Three lower bounds compared for a cubic potential in three dimensions

A particle in three dimensions has H = −∇² + V with V = 2r³ (ħ²/2m = 1). E₀ is its lowest energy. Bound E₀ by a solvable potential, by a factorization and by Temple's inequality.

Bounds are rounded outwards (lower ones down, upper ones up), and energy variances are rounded up. Gaps, percentages and ratios of misses come from the rounded numbers as printed.

The ground state has no node, so work among radial states. Here ∇²ψ = ψ″ + 2ψ′/r, with weight r².

The harmonic potential V₀ = 25r²/9 has levels eₙ = (5/3)(4n + 3). Since
  V − V₀ + 4/5 = 2r³ − 25r²/9 + 4/5 = (r − 9/10)²(2r + 151/720) + (49/80)(r − 71/70)² ≥ 0
min–max gives E₀ ≥ 5 − 4/5 = 21/5.

For real W(r), integrating ‖ψ′ + Wψ‖² by parts gives H = A†A + U, with A = d/dr + W and U = V + div W − W², where div W = W′ + 2W/r (it is enough to treat ψ that vanish near r = 0). As A†A ≥ 0, E₀ ≥ inf U, and a number lies under U if the difference can be written with no negative term. With W = kr + b + a/r, U = 2r³ − k²r² − 2bkr − 2ak − b² + 3k + (2b − 2ab)/r + (a − a²)/r², and inf U is largest near a = 0.0993, b = −0.377 and k = 2.02. For W = 2r − 7/20 + 7/(80r),
  div W = 6 − 7/(10r) + 7/(80r²) and W² = 4r² − 7r/5 + 189/400 − 49/(800r) + 49/(6400r²)
  U = 2r³ − 4r² + 7r/5 + 2211/400 − 511/(800r) + 511/(6400r²)
  r²(U − 87/20) = 2r⁵ − 4r⁴ + 7r³/5 + 471r²/400 − 511r/800 + 511/6400 = (r − 1/4)²[2r(r − 1)² + (r − 89/80)² + 19/1280] + r/640 + 1/640 ≥ 0
so E₀ ≥ 87/20 = 4.35.

Let E₁ be the next level in this sector. The harmonic potential V₀ = 4r² has levels eₙ = 2(4n + 3). Since
  V − V₀ + 19/8 = 2r³ − 4r² + 19/8 = (r − 4/3)²(2r + 4/3) + 1/216 ≥ 0
min–max gives E₁ ≥ 14 − 19/8 = 93/8. If E₁ ≥ ρ, then (H − E₀)(H − ρ) ≥ 0, so a state of mean energy η < ρ and variance σ² gives Temple's bounds η − σ²/(ρ − η) ≤ E₀ ≤ η.

For ψ = (1 + 3r)φ with φ = e^(−3r), (H − 5)ψ = (6r⁴ + 2r³ − 42r + 22)φ. Averaging over the normalized φ², ⟨rⁿ⁺¹⟩/⟨rⁿ⟩ = (n + 3)/6, so ⟨r⟩ = 1/2, ⟨r²⟩ = 1/3, ⟨r³⟩ = 5/18, ⟨r⁴⟩ = 5/18, ⟨r⁵⟩ = 35/108, ⟨r⁶⟩ = 35/81, ⟨r⁷⟩ = 35/54 and ⟨r⁸⟩ = 175/162. Then
  ‖ψ‖² = ⟨9r² + 6r + 1⟩ = 3 + 3 + 1 = 7
  (ψ, (H − 5)ψ) = ⟨18r⁵ + 12r⁴ + 2r³ − 126r² + 24r + 22⟩ = 35/6 + 10/3 + 5/9 − 42 + 12 + 22 = 31/18
  ‖(H − 5)ψ‖² = ⟨36r⁸ + 24r⁷ + 4r⁶ − 504r⁵ + 96r⁴ + 88r³ + 1764r² − 1848r + 484⟩ = 350/9 + 140/9 + 140/81 − 490/3 + 80/3 + 220/9 + 588 − 924 + 484 = 7448/81
so η = 5 + (31/18)/7 = 661/126 and σ² = (7448/81)/7 − (31/126)² < 13.1. Thus E₀ ≥ 661/126 − 13.1/(93/8 − 661/126) > 3.19.

So 4.35 ≤ E₀ ≤ 5.25, a gap of 20% of the zero-point energy. Numerically (uncertified) E₀ ≈ 4.553. On the same scale the lower bounds 4.20, 4.35 and 3.19 miss it by 7.8%, 4.5% and 30%, and the upper by 15%. Here the factorization comes 0.353/0.203 ≈ 1.7 times closer than the solvable potential.